Four spin-½ fermions in a triple well, in one dimension

Four spin-½ fermions (ħ = m = 1) move in the continuum on the whole line, in the potential v(x) = −6.5 exp(−(x + 2.5)²) − 6.5 exp(−x²) − 7 exp(−(x − 2.5)²). They have the softened dipolar repulsion w(r) = 1/(r² + 1)^(3/2). E is the lowest singlet, and E′ the lowest triplet.

Bounds, including those on v, orbital energies and Onsager's cost, are rounded outwards (lower ones down, upper ones up). Gaps and the percentage recovered come from the printed numbers.

Cutting the line at ±7 with Neumann conditions can only lower E, and v ≥ −0.001 outside. With one, two, three or four particles out there, their repulsion dropped and the rest bounded as below, the energy is at least −15.229 − 0.001 = −15.230, −10.393 − 2 × 0.001 = −10.395, −5.386 − 3 × 0.001 = −5.389 or −4 × 0.001 = −0.004. So a lower bound for |x| < 7 holds on the whole line, up to −15.230.

Inside the cuts, orbitals 1 to 5 have energies of at least −5.386, −5.042, −4.916, −2.931, −2.478. Dropping w gives E ≥ −2 × 5.386 − 2 × 5.042 = −20.856.

Onsager: w is positive definite, so the four particles with countercharges 1, 0.9 and 1.4 at −2.5, 0 and 2.5 have energy ≥ 0, self-terms included. In place of their repulsion, v gains w(|x + 2.5|) + 0.9w(|x|) + 1.4w(|x − 2.5|), at a cost of ½(4 + 1² + 0.9² + 1.4²)w(0) + 2.16w(2.5) + 1.4w(5) ≤ 4.007. The new levels inside the cuts give E ≥ −2 × 4.234 − 2 × 4.127 − 4.007 = −20.729, recovering 12% of w's effect (about 1.06).

A preliminary trial state gives E ≤ −19.78. Bazley's inequality w ≥ P[P(w + c)⁻¹P]⁻¹P − c holds for any projection P and shift c > 0. If P keeps the orbital products with energy under the cutoff −19.78 + 6c, all others stay at or above −19.78, and a finite matrix gives the bound. Projected singly, the pairs in the orbitals (1,1,2,2), even or odd under exchange, would trade means for harmonic means:
pair | number | ⟨w⟩ | 1/⟨1/(w + 0.2)⟩ − 0.2
(1,1) even | 1 | 0.705 | 0.578
(1,2) odd | 3 | 0.076 − 0.022 ≈ 0.054 | 0.044
(1,2) even | 1 | 0.076 + 0.022 ≈ 0.098 | 0.055
(2,2) even | 1 | 0.441 | 0.234
First order is about −20.856 + 0.705 + 3 × 0.054 + 0.098 + 0.441 ≈ −19.450. The cutoff −18.58 keeps eight singlets and gives −19.886. The best trial state's main configurations in the first eight orbitals have these uncertified weights.
orbitals | energy | in that matrix's lowest state | in the best trial state
(1,1,2,2) | −2 × 5.386 − 2 × 5.042 = −20.856 | 0.5614 | 0.5535
(1,1,3,3) | −2 × 5.386 − 2 × 4.916 = −20.604 | 0.2230 | 0.2276
(1,1,2,3) | −2 × 5.386 − 5.042 − 4.916 = −20.730 | 0.2137 | 0.2144
(1,2,3,3) | −5.386 − 5.042 − 2 × 4.916 = −20.260 | 0.0013 | 0.0010
(1,1,3,4) | −2 × 5.386 − 4.916 − 2.931 = −18.619 | 0.0005 | 0.0006
(1,2,2,3) | −5.386 − 2 × 5.042 − 4.916 = −20.386 | under 0.0001 | 0.0003
(1,1,2,5) | −2 × 5.386 − 5.042 − 2.478 = −18.292 | left out | 0.0003
all others | – | 0.0001 | 0.0023

Rayleigh–Ritz with walls at ±7 gives upper bounds, and gaps are relative to w's effect, 1.06.
c | cutoff | Neumann states | lower | upper | gap | time
0.2 | −18.58 | 8 | −19.89 | −19.77 | 11% | 50 ms
0.5 | −16.78 | 29 | −19.840 | −19.782 | 5.5% | 60 ms
1 | −13.78 | 134 | −19.801 | −19.789 | 1.1% | 0.11 s
1.5 | −10.78 | 429 | −19.7948 | −19.7907 | 0.39% | 0.24 s
2 | −7.78 | 1103 | −19.7927 | −19.7911 | 0.15% | 1.0 s
At the fixed cutoff −10.78, c = 0.075 gives −19.8098, c = 0.75 gives −19.7974, c = 1.5 gives −19.7948 and c = 1.65 gives only the omitted states' −10.78 − 6 × 1.65 = −20.68. Altogether −19.7927 ≤ E ≤ −19.7911.

The same method encloses the other states.
state | bound without w (inside the cuts) | main orbitals and weight | lower | upper | minus E
lowest triplet | −20.730 | (1,1,2,3), over 99% | −19.7713 | −19.7697 | [0.0198, 0.0230]
lowest quintet | −18.275 | (1,2,3,4), over 99% | −17.5839 | −17.5823 | [2.2072, 2.2104]
The ratio of the quintet's excitation energy to the triplet's lies in [95.9, 111.7].

Other repulsions give:
w | E | E′ − E
0.1/(r² + 1)^(3/2) | [−20.72220, −20.72209] | [0.09095, 0.09114]
0.25/(r² + 1)^(3/2) | [−20.54734, −20.54686] | [0.06041, 0.06131]
0.5/(r² + 1)^(3/2) | [−20.2851, −20.2836] | [0.0366, 0.0396]
1.5/(r² + 1)^(3/2) | [−19.3208, −19.3144] | [0.0084, 0.0211]